An electron in a nanocrystal of cubic symmetry with 36 facets

In nm, the crystal is cut out by x + y ≤ 3 and 3x + y + z ≤ 8, with their images under every permutation and sign change of x, y and z. Bound the lowest eigenvalue λ of the continuum −∇² with hard walls, and the confinement energy 38.1λ/m meV for an effective mass of m = 0.25 electron masses.

Bounds are rounded outwards (lower ones down, upper ones up). Gaps, percentages and energies in meV come from the printed bounds.

facet | copies | corners | area | distance from (0, 0, 0) | copies×area/distance
x + y = 3 | 12 | (2, 1, −1), (3/2, 3/2, −3/2), (1, 2, −1), (1/2, 5/2, 0), (1, 2, 1), (3/2, 3/2, 3/2), (2, 1, 1), (5/2, 1/2, 0) | 7√2/2 | 3√2/2 | 28
3x + y + z = 8 | 24 | (8/3, 0, 0), (5/2, 1/2, 0), (2, 1, 1), (5/2, 0, 1/2) | √11/6 | 8√11/11 | 11/2

The volume is 42 + 32/3 = 158/3, and a ball of that volume has a lower level (Faber–Krahn), so λ ≥ 1.825. A trial state that is constant on scaled copies of the surface gives λ ≤ π²Σ(area/distance)/(3×volume) ≈ π²×33.500/(3×52.667), at most 2.093.

The section at height z or −z has the area S = 52/3 − 4z/3 − 2z²/3 for 0 ≤ z ≤ 1/2, 16 + 4z − 6z² for 1/2 ≤ z ≤ 1, 18 − 4z² for 1 ≤ z ≤ 3/2, 36 − 24z + 4z² for 3/2 ≤ z ≤ 2, 28 − 16z + 2z² for 2 ≤ z ≤ 5/2 and 128 − 96z + 18z² for 5/2 ≤ z ≤ 8/3. By Faber–Krahn in the plane it costs at least V = (2.4048255…)²π/S, so the lowest level of −f″ + Vf is a lower bound. With each slab's least V, integrate −f″ + Vf = 1.67f downwards from f(8/3) = 0:

down to z | largest S | V ≥ | −f′/f
2.6 | 0.08000 | 227 | 19.7
2.5 | 0.5000 | 36.3 | 8.23
2.4 | 1.120 | 16.2 | 5.39
2.3 | 1.780 | 10.2 | 4.08
2.2 | 2.480 | 7.32 | 3.31
2.1 | 3.220 | 5.64 | 2.79
2 | 4.000 | 4.54 | 2.41
1.9 | 4.840 | 3.75 | 2.11
1.8 | 5.760 | 3.15 | 1.87
1.7 | 6.760 | 2.68 | 1.66
1.6 | 7.840 | 2.31 | 1.48
1.5 | 9.000 | 2.01 | 1.32
1.4 | 10.16 | 1.78 | 1.17
1.3 | 11.24 | 1.61 | 1.04
1.2 | 12.24 | 1.48 | 0.929
1.1 | 13.16 | 1.38 | 0.823
1 | 14.00 | 1.29 | 0.725
0.9 | 14.74 | 1.23 | 0.635
0.8 | 15.36 | 1.18 | 0.551
0.7 | 15.86 | 1.14 | 0.472
0.6 | 16.24 | 1.11 | 0.397
0.5 | 16.50 | 1.10 | 0.327
0.4 | 16.69 | 1.08 | 0.259
0.3 | 16.87 | 1.07 | 0.194
0.2 | 17.04 | 1.06 | 0.130
0.1 | 17.19 | 1.05 | 0.067
0 | 17.33 | 1.04 | 0.0043

With no node and f still growing at the middle, λ ≥ 1.67. Among states even under x → −x, y → −y and z → −z, Liu's Crouzeix–Raviart bound (10458 faces) puts the first two levels above 1.80 and 5.26. Given the second, Lehmann–Goerisch turns each Ritz upper bound into a lower one, here with polynomials on 120 tetrahedra:

degree | functions | lower | upper | gap/upper | time
2 | 169 | 1.886 | 1.910 | 1.3% | 40 ms
3 | 558 | 1.8941 | 1.8953 | 0.063% | 90 ms
4 | 1310 | 1.89449 | 1.89481 | 0.017% | 0.2 s
6 | 4383 | 1.894615 | 1.894668 | 0.0028% | 1.3 s

With 1.894615 ≤ λ ≤ 1.894668, the energy is 288.739 to 288.748 meV, of which Faber–Krahn proves 96% and the slices 88%. The lowest level that is odd under x → −x lies in [3.8597, 3.8608], by the same method, so it is 299.47 to 299.65 meV higher.